Exactly solvable pieces for the spin-1 Heisenberg model on the bilayer prismatic pentagonal lattice, J = (1, 1, 1, 1, 1)

Spins 1 sit on the infinite bilayer prismatic pentagonal lattice. Its 2D cell has six sites (A1, A2, B1 to B4), and B3(−1,0) is B3 shifted by (−1,0) cells. Each cell's 13 bonds form five symmetry classes:
class 1, J₁ = 1: B1–B3, B1–B3(−1,0), B2–B4, B2–B4(−1,0) (in a layer, making chains)
class 2, J₂ = 1: A1–B2, A1–B4(0,−1), A2–B1, A2–B3(0,−1) (in a layer, making three-site paths)
class 3, J₃ = 1: A1–A1(1,0), A2–A2(1,0) (in a layer, making chains)
class 4, J₄ = 1: B1–B2, B3–B4 (rungs, making dimers)
class 5, J₅ = 1: A1–A2 (rungs, making dimers)
H = Σ J Sᵢ·Sⱼ counts each bond once, with ħ = 1. Bound the ground-state energy per site, e.

Decimal bounds are rounded outwards (lower ones down, upper ones up). Gaps and percentages come from the printed numbers.

Let cₖ be the mean of ⟨S·S⟩ over class k. The classes have 2/3, 2/3, 1/3, 1/3 and 1/6 bonds per site, so e = (2/3)c₁ + (2/3)c₂ + (1/3)c₃ + (1/3)c₄ + (1/6)c₅. An operator inequality on a small piece, averaged over its symmetry copies, constrains c₁, c₂, c₃, c₄ and c₅ in any state. Minimizing e under such constraints gives a lower bound. A piece's sites are numbered as listed, and a sum of spins shares its letter with its quantum number.

Single bonds allow −2 ≤ c₁, c₂, c₃, c₄, c₅ ≤ 1, so e ≥ −13/3, with the optimum c = (−2, −2, −2, −2, −2).

Stars.
(a) On the four-arm star {B1, A2, B2, B3, B3(−1,0)}, K = S₂+S₃+S₄+S₅ and T = S₁+K give S₁·K = (1/2)T(T+1) − (1/2)K(K+1) − 1, with minimum −5 at (K, T) = (4, 3) (next −4 at (3, 2), then −3 at (2, 1)). Its bonds 1–4, 1–5 (class 1), 1–2 (class 2) and 1–3 (class 4) give 2c₁ + c₂ + c₄ ≥ −5, which the last optimum's −8 violates.
(b) On the five-arm star {A1, A2, B2, A1(1,0), A1(−1,0), B4(0,−1)}, K = S₂+…+S₆ and T = S₁+K give S₁·K = (1/2)T(T+1) − (1/2)K(K+1) − 1, with minimum −6 at (K, T) = (5, 4) (next −5 at (4, 3), then −4 at (3, 2)). Its bonds 1–3, 1–6 (class 2), 1–4, 1–5 (class 3) and 1–2 (class 5) give 2c₂ + 2c₃ + c₅ ≥ −6, which the last optimum's −10 violates.
By (a) and (b), e = (1/3)(2c₁ + c₂ + c₄) + (1/6)(2c₂ + 2c₃ + c₅) ≥ −5/3 − 1 = −8/3, now at c = (−1, −1, −1, −2, −2).

Complete multipartite pieces.
(c) On the square {A1, B1, A2, B2} (opposite corners first), K = S₁+S₂, L = S₃+S₄ and T = K+L give K·L = (1/2)T(T+1) − (1/2)L(L+1) − (1/2)K(K+1), with minimum −6 at (K, L, T) = (2, 2, 0) (next −5 at (2, 2, 1)). Its bonds 1–4, 2–3 (class 2), 2–4 (class 4) and 1–3 (class 5) give 2c₂ + c₄ + c₅ ≥ −6, which the last optimum's −6 just meets.
They gain nothing, as c = (−1, −1, −1, −2, −2) still satisfies all 3 inequalities kept for these pieces. The others are 2c₃ + 2c₅ ≥ −6, from equal weights on the square {A1, A2(1,0), A2, A1(1,0)} (opposite corners first); and 2c₁ + 2c₄ ≥ −6, from equal weights on the square {B1, B4, B2, B3} (opposite corners first).

Trial states give upper bounds.
Point the spins in a plane, with A1 at 0°, A2 at 180°, B1 at 0°, B2 at 180°, B3 at 120°, B4 at 300°, and turn them by 240° and 120° per cell along the two axes. Then c₁ = cos 120°, c₂ = cos 180°, c₃ = cos 120°, c₄ = cos 180° and c₅ = cos 180°, so e ≤ −5/3 < −1.6666.
Put A2, B2 and B4 down and A1, B1 and B3 up, reversing with each step along the first axis. Then 2 of 4, 4 of 4, 2 of 2, 2 of 2 and 1 of 1 bonds are antiparallel, so c = (0, −1, −1, −1, −1) and e ≤ −3/2 = −1.5.
On each antiparallel bond, with i up and j down, now apply exp(−2iθ SˣᵢSʸⱼ), and write s = sin θ, u = cos θ. These gates commute, and a partner of spin S shortens a site's mean spin by u^(2S). Summing 2S over a site's partners gives m = 10 (A1, A2) and 6 (B1, B2, B3, B4). With g = uᵐ⁻¹, a gated bond's ⟨S·S⟩ is multiplied by gᵢgⱼ + s(gᵢ + gⱼ), and any other's by u^(2S) for each partner that its ends don't share:
  c₁ = −(1/2)u¹⁰ + (1/2)u¹² − su⁵
  c₂ = −u¹⁴ − su⁵ − su⁹
  c₃ = −u¹⁸ − 2su⁹
  c₄ = −u¹⁰ − 2su⁵
  c₅ = −u¹⁸ − 2su⁹
At s = 0.16, c ≈ (−0.1612, −1.1263, −1.0766, −1.1783, −1.0766) and e ≤ −1.7894.
Or isolate the bond {A1, A2} and the square {B1, B4, B2, B3}, repeated in every cell. Rotation-averaged ground states make all other bonds vanish. On {B1, B4, B2, B3}, the levels are those of (c). So e ≤ (−2 − 6)/6 = −4/3 < −1.3333.

Each row keeps the pieces above it, except in the last column. Gaps run from the exact fractions above to the −1.7894 of the gated state, relative to its magnitude.
pieces added | inequalities kept for these pieces (the strongest for each left side) | e ≥ | gap | e ≥ from these and single bonds
single bonds | 10 | −4.3334 | 142% | −4.3334
stars | 21 | −2.6667 | 49% | −2.6667
complete multipartite pieces | 3 | −2.6667 | 49% | −3.8334
The last column also rests on:
  for complete multipartite pieces, e = (1/2)c₁ + (1/3)c₂ + (1/3)c₃ + (1/6)(2c₂ + c₄ + c₅) + (1/12)(2c₁ + 2c₄) ≥ −1 − 2/3 − 2/3 − 1 − 1/2 = −23/6
Of the inequalities kept in all rows together, 19 aren't printed above, as no bound in the table needs them.

So −2.6667 ≤ e ≤ −1.7894. The gated state leaves slack 2.3730 in (a) and 0.5176 in (b). Multiplied by 1/3 and 1/6, that is 90% and 10% of the gap of 0.8773. With e ≤ −1.7894, single bonds and the lettered inequalities force c₁ ≤ 0.816.

Varying J₄ alone also uses:
  2c₁ + c₂ ≥ −4, from equal weights on the three-arm star {B1, A2, B3, B3(−1,0)}
The bound is then a broken line:
J₄ | optimal c | e ≥
0 to 1 | (−3/2, −1, −1, −1, −2) | −7/3 − (1/3)J₄
1 to 2 | (−1, −1, −1, −2, −2) | −2 − (2/3)J₄